How much charge puts OH⁸⁺'s 5gγ level at −25/18?

An electron in ℝ³ has H = −½Δ − λ(8/r_A + 1/r_B) in atomic units, with A and B fixed 0.6 apart. 5gγ is the lowest level with axial angular momentum 4. We enclose the coupling λ at which its energy is −25/18.

Bounds are rounded outwards (lower ones down, upper ones up), and the denominator ⟨P·WP⟩ is rounded down. Gaps come from the printed bounds.

Put ξ = (r_A+r_B)/0.6, η = (r_B−r_A)/0.6 and ψ = (x+iy)⁴e^(−0.5ξ)P(ξ,η), with AB along z. Times 2r_Ar_B, the equation becomes LP = λWP, with W = 5.4ξ + 4.2η ≥ 1.2 and
LP = −(ξ²−1)(P_ξξ − P_ξ) − 10ξ(P_ξ − 0.5P) − (1−η²)(P_ηη − 0.25P) + 10ηP_η.
L is symmetric for the weight [(ξ²−1)(1−η²)]⁴e^(−ξ), under which ξ and η are independent, with ⟨ξ⟩ = 2431/266, ⟨ξ²⟩ = 12288/133, ⟨η²⟩ = 1/11, ⟨η⁴⟩ = 3/143, ⟨η⁶⟩ = 1/143 and ⟨η⁸⟩ = 7/2431.

λ is the lowest eigenvalue of this problem, and Temple's bound needs a floor ρ under the second. The values of 1/λ are the eigenvalues of the attraction relative to −½Δ + 25/18. For one charge Z they are (3/5)Z times 1/5 (once), 1/6, 1/7, …, from hydrogen's levels at m = 4. By Weyl's inequality, the sum's second is at most A's second plus B's first. So 1/λ₂ ≤ (24/5)(1/6) + (3/5)(1/5), and ρ = 25/23 will do. Adding the two top ones already gives λ ≥ 25/27.

L acts as
L(1) = 0.25 + 5ξ − 0.25η²,
L(η) = 10.25η + 5ξη − 0.25η³,
L(η²) = −2 + 22.25η² + 5ξη² − 0.25η⁴,
so P = 10 + 4η + η² has LP = 0.5 + 50ξ + 41η + 20ξη + 19.75η² + 5ξη² − η³ − 0.25η⁴ and WP = 54ξ + 42η + 21.6ξη + 16.8η² + 5.4ξη² + 4.2η³.
Then ⟨P·LP⟩/⟨P·WP⟩ ≈ 4758.242/5128.911, the mean, is between 0.92772 and 0.92773, so λ ≤ 0.92773. The residual f = LP − 0.93WP is
0.5 − 0.22ξ + 1.94η − 0.088ξη + 4.126η² − 0.022ξη² − 4.906η³ − 0.25η⁴.
Averaged over η, f² is about 1.074 − 0.4014ξ + 0.04999ξ², and its exact coefficients give ⟨f²⟩ ≤ 2.03. The variance is at most ⟨f²/W⟩/⟨P·WP⟩, and W ≥ 1.2 puts that under 2.03/(1.2×5128.911) ≤ 0.000330. Temple's bound, mean − variance/(ρ − mean), is λ ≥ 0.92772 − 0.000330/(25/23 − 0.92773) ≥ 0.9256, still short of 25/27.

Goerisch's device recovers what W ≥ 1.2 wastes: for any polynomial w, ⟨f²/W⟩ ≤ 2⟨fw⟩ − ⟨Ww²⟩ + ⟨(f−Ww)²⟩/1.2. From 1.70 at w = 0, the best w of degrees (0,1) in ξ and η gives 0.292 (λ ≥ 0.92736), (1,2) gives 0.0962 (λ ≥ 0.92760), (1,4) gives 0.0493 (λ ≥ 0.92765), (2,6) gives 0.0382 (λ ≥ 0.92767) and (4,8) gives 0.0351 (λ ≥ 0.92767).

At w = 0, dropping any term but the 10 from 10 + 4η + η² leaves [0.770, 0.931] without 4η and [0.9214, 0.9278] without η².

Lehmann's method maximizes Temple's bound over all P of given degrees in ξ and η, still with ρ = 25/23. The small w has the same degrees as P, and the large w, which the gap refers to, one more in ξ and two more in η. Each row raises whichever degree turns out to help more.
degrees | λ ≥ (small w) | λ ≥ (large w) | λ ≤ | gap/λ | time
(0,0) | 0.7802 | 0.9238 | 0.9306 | 0.73% | 2 ms
(0,1) | 0.92447 | 0.92757 | 0.92777 | 0.022% | 3 ms
(0,2) | 0.927612 | 0.927709 | 0.927727 | 0.0019% | 5 ms
(1,2) | 0.9276927 | 0.9277206 | 0.9277253 | 0.00051% | 10 ms
(2,2) | 0.9277030 | 0.9277231 | 0.9277251 | 0.00022% | 40 ms
(2,3) | 0.92772175 | 0.92772395 | 0.92772490 | 0.00010% | 40 ms
(3,3) | 0.92772390 | 0.92772457 | 0.92772488 | 3.3×10⁻⁵% | 90 ms
(4,3) | 0.92772447 | 0.92772476 | 0.92772488 | 1.3×10⁻⁵% | 0.1 s
(5,3) | 0.927724647 | 0.927724825 | 0.927724873 | 5.2×10⁻⁶% | 0.2 s

By scaling, charges 8 and 1 at the distance 0.6λ have the energy (−25/18)/λ². By the virial theorem, distance times energy falls as they part, so OH⁸⁺ at 0.6 has 5gγ below (−25/18)/0.927725 ≤ −1.497.